Stability against breakup of charges (−1, +4, −1, −1) of masses (10, 2, 1.5, 1) in a plane

Four point charges move in a continuous plane, with H = Σ pᵢ²/2mᵢ + Σᵢ<ⱼ qᵢqⱼ/rᵢⱼ and ħ = 1. Particles 1 to 4 have charges −1, +4, −1, −1 and masses 10, 2, 1.5, 1. E is the bottom of the spectrum, at zero total momentum. Labels such as 12 name groups of particles. Is there a bound state, and by how much?

All bounds are rounded outwards (lower ones down, upper ones up). Percentages come from the printed numbers and, except the first trial function's, are rounded down.

By the HVZ theorem the continuum starts at the lowest breakup into two fragments. A trial energy proves binding only against lower bounds on those. A fragment with no attraction counts as 0, and a pair with attraction −g/r and ν = 1/mᵢ + 1/mⱼ has −2g²/ν. Triples are bounded below by a verified local energy (Barta) or by their pairs. Upper bounds come from Gaussians or from their own breakups. Rounded outwards:
12: g = 4, ν = 0.6, energy [−53.334, −53.333]
23: g = 4, ν = 7/6, energy [−27.429, −27.428]
24: g = 4, ν = 1.5, energy [−21.334, −21.333]
123: [−74.686, −74.402], at least 39% below its pair 12
124: [−68.997, −68.736], at least 28% below its pair 12
234: [−42.943, −42.774], at least 55% below its pair 23

The breakups are:
fragments | their charges | energy
123 + 4 | +2, −1 | [−74.686, −74.402]
124 + 3 | +2, −1 | [−68.997, −68.736]
12 + 34 | +3, −2 | [−53.334, −53.333]
234 + 1 | +2, −1 | [−42.943, −42.774]
14 + 23 | −2, +3 | [−27.429, −27.428]
13 + 24 | −2, +3 | [−21.334, −21.333]
134 + 2 | −3, +4 | 0
The lowest is 123 + 4. If the lowest breakup has oppositely charged fragments, their 1/r tail binds them. Here every breakup is of that type. So the system is bound whatever a trial function gives.

A first trial function is exp(−Σ aᵢⱼrᵢⱼ²), with a₁₂ = 68, a₂₃ = 11, a₂₄ = 4.3 and the rest zero. Its kinetic energy is Σaν ≈ (68 × 0.6 + 11 × 7/6 + 4.3 × 1.5) ≈ 60.1. Each ⟨1/r⟩ is √(2π/Ω), where Ω is the pair's resistance in a network of conductances aᵢⱼ: Ω₁₂ = 0.01471, Ω₁₃ = 0.1056, Ω₁₄ = 0.2473, Ω₂₃ = 0.09091, Ω₂₄ = 0.2326, Ω₃₄ = 0.3235. The potential energy is −4 × 20.67 + 7.714 + 5.041 − 4 × 8.314 − 4 × 5.197 + 4.407 ≈ −119.6. The total, about −59.5, is 20% short of −74.686.

Sums of such Gaussians, with every aᵢⱼ locally optimized as a random search adds terms, under a growing cap on their widths, give in ball arithmetic the upper bounds U. Margins are relative, and rounded down.
Gaussians | U | margin below −74.686 | below −74.402 (no proof) | seconds
1 | −64.3 | −14.0% | −13.6% | 0.02
3 | −76.4 | 2.29% | 2.68% | 0.07
8 | −81.8 | 9.52% | 9.94% | 0.2
20 | −83.159 | 11.3% | 11.7% | 0.9
60 | −83.525 | 11.8% | 12.2% | 2.6
200 | −83.557 | 11.8% | 12.3% | 11

U first passes −74.686 with three Gaussians. The system is bound, by at least 8.87. A separate splitting of H into triples gives E ≥ −85.20, so the binding energy is at most 10.8.

In the last trial state (⟨1/r⟩ is rounded so as to raise the energy, and ⟨r⟩ is uncertified):
pairs | qᵢqⱼ | ⟨1/r⟩ | ⟨r⟩ | ⟨r⟩ of the pair alone
12 | −4 | 26.825 | 0.0742 | 0.0750
13 | +1 | 10.582 | 0.165 | –
14 | +1 | 7.6254 | 0.241 | –
23 | −4 | 12.421 | 0.162 | 0.146
24 | −4 | 8.5188 | 0.240 | 0.188
34 | +1 | 5.7411 | 0.295 | –